Where Temple's bound loses for ¹A₁′, ³A₂″ and ³E′ in He₅H⁹⁺ (centred trigonal bipyramid, R = 1.25 bohr)

Two electrons move in the continuum around fixed nuclei: He(1) and He(2) are the poles of a trigonal bipyramid and He(3), He(4) and He(5) its equator, all at a distance R from H at its centre, where R = 1.25. In atomic units Ĥ = h₁ + h₂ + 1/r₁₂, with h = −∇²/2 − 1/r_H − 2/r_He(1) − 2/r_He(2) − 2/r_He(3) − 2/r_He(4) − 2/r_He(5). Energies omit the nuclear repulsion, 5·2/1.25 + 6·4/1.7678 + 3·4/2.1651 + 4/2.5 ≈ 28.719. The point group is D3h, with H at (0, 0, 0), He(1) at (0, 0, 1.25) and He(3) at (1.25, 0, 0) and the others placed by symmetry. In each of the sectors ¹A₁′ (totally symmetric), ³A₂″ (transforming like z) and ³E′ (transforming like x), the levels are E₀ ≤ E₁ ≤ …, with each multiplet counted once. How is a trial function's residual spread over kinetic energy, and what does weighting it gain?

Bounds are rounded outwards (lower ones and ρ down, upper ones up), and gaps and percentages come from the printed numbers. Gaps, w and w·m are rounded up, and shares of ‖r‖² down.

Certified lower bounds on the levels of h include −8.265 (1a₁′), −7.032 (1a₂″), −6.856 (1e′), −6.217 (2a₁′), −5.434 (3a₁′) and −4.858 (2e′). Their sums bound the levels of Ĥ, as the repulsion is positive. Bazley's projection, 1/r₁₂ ≥ (Q r₁₂ Q)⁻¹ with Q spanned by the pairs of 27 orbitals, restores part of it:

sector | some low configurations without repulsion | Bazley's E₀ ≥ | Bazley's E₁ ≥
¹A₁′ | (1a₁′)² −16.530, 1a₁′ 2a₁′ −14.482, (1a₂″)² −14.064 | −15.655 | −13.846
³A₂″ | 1a₁′ 1a₂″ −15.297, 1a₂″ 2a₁′ −13.249, 1a₂″ 3a₁′ −12.466 | −14.684 | −12.742
³E′ | 1a₁′ 1e′ −15.121, 1a₁′ 2e′ −13.123, 1e′ 2a₁′ −13.073 | −14.498 | −12.539

For a normalized ψ of K symmetrized correlated Gaussians, λ = ⟨Ĥ⟩ is an upper bound and r = (Ĥ − λ)ψ is the residual. If λ < ρ ≤ E₁, then (Ĥ − E₀)(Ĥ − ρ) ≥ 0, which gives Temple's E₀ ≥ λ − ‖r‖²/(ρ − λ). Even with half its kinetic energy, h is certified to stay above −11.3. So with T the electrons' kinetic energy and any s > 0, Ĥ + c ≥ (T + s)/2 for c = 22.6 + s/2. Dividing the product by Ĥ + c discounts the residual's short wavelengths, and gives the weighted bound E₀ ≥ λ − μ(ρ + c)/(ρ − λ) for a certified μ ≥ 2⟨r|(T + s)⁻¹|r⟩. Both norms are rounded up far enough to cover the rounding of λ.

Both norms come from m(t) = ⟨r|exp(−tT)|r⟩, in which kinetic energies above about 1/t are damped: ‖r‖² = m(0), and μ must be at least 2∫exp(−st)m(t)dt over t > 0. That integrand is convex, so trapezoids overestimate it, and any μ ≥ Σ w·m will do. The weight w is exp(−st) times the lengths of the intervals beside t, with 2/s for the unbounded one. Each sector's first table has m for several bases, and that sum for the largest, all rounded up. Its second compares some smaller bases' gaps with their error, estimated by the height δ of their λ above the best one.

¹A₁′ has ρ = −13.846, s = 5 and c = 25.1:

t | m, K = 8 | m, K = 32 | m, K = 128 | w | w·m
0 | 3.89 | 1.39 | 0.225 | 2.00×10⁻⁵ | 4.50×10⁻⁶
2×10⁻⁵ | not computed | not computed | 0.0270 | 0.000100 | 2.70×10⁻⁶
0.0001 | not computed | 0.578 | 0.0111 | 0.000480 | 5.33×10⁻⁶
0.0005 | not computed | 0.201 | 0.00349 | 0.00190 | 6.64×10⁻⁶
0.002 | 1.30 | 0.0736 | 0.00116 | 0.00941 | 1.10×10⁻⁵
0.01 | 0.386 | 0.0231 | 0.000304 | 0.0457 | 1.39×10⁻⁵
0.05 | 0.104 | 0.00444 | 5.64×10⁻⁵ | 0.148 | 8.35×10⁻⁶
0.2 | 0.0144 | 0.000529 | 5.45×10⁻⁶ | 0.203 | 1.11×10⁻⁶

The sum is at most 5.36×10⁻⁵. With μ = 5.36×10⁻⁵ and λ = −15.617459 the gap is 5.36×10⁻⁵·11.254/1.771459 ≤ 0.000341, against Temple's 0.225/1.771459 ≤ 0.128. So E₀ ∈ [−15.617800, −15.617459].

K | λ | δ | ‖r‖² | μ | Temple gap/δ | weighted gap/δ
2 | −15.387 | 0.230 | 5.95 | 0.312 | 17 | 9.9
4 | −15.525 | 0.0925 | 5.24 | 0.162 | 34 | 12
8 | −15.585 | 0.0325 | 3.89 | 0.0565 | 69 | 11
16 | −15.6101 | 0.00736 | 2.39 | 0.0157 | 184 | 14
32 | −15.6160 | 0.00146 | 1.39 | 0.00332 | 538 | 14

³A₂″ has ρ = −12.742, s = 5 and c = 25.1:

t | m, K = 8 | m, K = 32 | m, K = 128 | w | w·m
0 | 4.60 | 1.16 | 0.189 | 2.00×10⁻⁵ | 3.78×10⁻⁶
2×10⁻⁵ | not computed | not computed | 0.0174 | 0.000100 | 1.74×10⁻⁶
0.0001 | not computed | 0.292 | 0.00562 | 0.000480 | 2.70×10⁻⁶
0.0005 | 2.32 | 0.107 | 0.00182 | 0.00190 | 3.46×10⁻⁶
0.002 | 1.16 | 0.0423 | 0.000624 | 0.00941 | 5.88×10⁻⁶
0.01 | 0.331 | 0.0131 | 0.000169 | 0.0457 | 7.73×10⁻⁶
0.05 | 0.0686 | 0.00275 | 2.90×10⁻⁵ | 0.148 | 4.30×10⁻⁶
0.2 | 0.0127 | 0.000353 | 2.94×10⁻⁶ | 0.203 | 5.97×10⁻⁷

The sum is at most 3.02×10⁻⁵. With μ = 3.02×10⁻⁵ and λ = −14.670559 the gap is 3.02×10⁻⁵·12.358/1.928559 ≤ 0.000194, against Temple's 0.189/1.928559 ≤ 0.0981. So E₀ ∈ [−14.670753, −14.670559].

K | λ | δ | ‖r‖² | μ | Temple gap/δ | weighted gap/δ
1 | −14.239 | 0.432 | 8.03 | 0.551 | 12 | 11
2 | −14.482 | 0.189 | 7.55 | 0.266 | 23 | 10
4 | −14.590 | 0.0806 | 5.61 | 0.128 | 38 | 11
8 | −14.647 | 0.0236 | 4.60 | 0.0456 | 102 | 13
16 | −14.6655 | 0.00506 | 2.86 | 0.0119 | 294 | 15

³E′ has ρ = −12.539, s = 5 and c = 25.1:

t | m, K = 8 | m, K = 32 | m, K = 128 | w | w·m
0 | 5.05 | 1.43 | 0.318 | 2.00×10⁻⁵ | 6.36×10⁻⁶
2×10⁻⁵ | not computed | not computed | 0.0411 | 0.000100 | 4.11×10⁻⁶
0.0001 | not computed | 0.484 | 0.0137 | 0.000480 | 6.58×10⁻⁶
0.0005 | 2.73 | 0.206 | 0.00427 | 0.00190 | 8.12×10⁻⁶
0.002 | 1.43 | 0.0770 | 0.00155 | 0.00941 | 1.46×10⁻⁵
0.01 | 0.437 | 0.0205 | 0.000446 | 0.0457 | 2.04×10⁻⁵
0.05 | 0.104 | 0.00444 | 8.54×10⁻⁵ | 0.148 | 1.27×10⁻⁵
0.2 | 0.0159 | 0.000573 | 9.08×10⁻⁶ | 0.203 | 1.85×10⁻⁶

The sum is at most 7.48×10⁻⁵. With μ = 7.48×10⁻⁵ and λ = −14.483648 the gap is 7.48×10⁻⁵·12.561/1.944648 ≤ 0.000484, against Temple's 0.318/1.944648 ≤ 0.164. So E₀ ∈ [−14.484132, −14.483648].

K | λ | δ | ‖r‖² | μ | Temple gap/δ | weighted gap/δ
2 | −14.289 | 0.195 | 7.43 | 0.260 | 22 | 9.6
4 | −14.363 | 0.121 | 5.81 | 0.154 | 26 | 8.8
8 | −14.451 | 0.0326 | 5.05 | 0.0598 | 81 | 12
16 | −14.4761 | 0.00755 | 2.68 | 0.0155 | 183 | 13
32 | −14.4822 | 0.00145 | 1.43 | 0.00321 | 508 | 14

At most 2.72 m(t) of ‖r‖² can lie at kinetic energies T < 1/t, so the rest lies higher. That share is shown for the largest basis, using a lower bound on its ‖r‖². The table also gives the factors by which the error and the two norms fall as K grows, and the enclosure's width relative to the ionization energy (the ion's ground energy, from a separate trial function, less this level's upper bound: −8.264 + 15.617 = 7.353 for ¹A₁′, −8.264 + 14.670 = 6.406 for ³A₂″, −8.264 + 14.483 = 6.219 for ³E′).

sector | share of ‖r‖² | K | δ falls by | μ by | ‖r‖² by | width | seconds for the largest basis
¹A₁′ | 1 − 2.72·0.0111/0.224 ≥ 86% at T > 10000 | 8 → 32 | 22 | 17 | 2.8 | 0.0046% | 80
³A₂″ | 1 − 2.72·0.0174/0.188 ≥ 74% at T > 50000 | 4 → 16 | 16 | 11 | 2.0 | 0.0030% | 87
³E′ | 1 − 2.72·0.0137/0.317 ≥ 88% at T > 10000 | 8 → 32 | 22 | 19 | 3.5 | 0.0078% | 85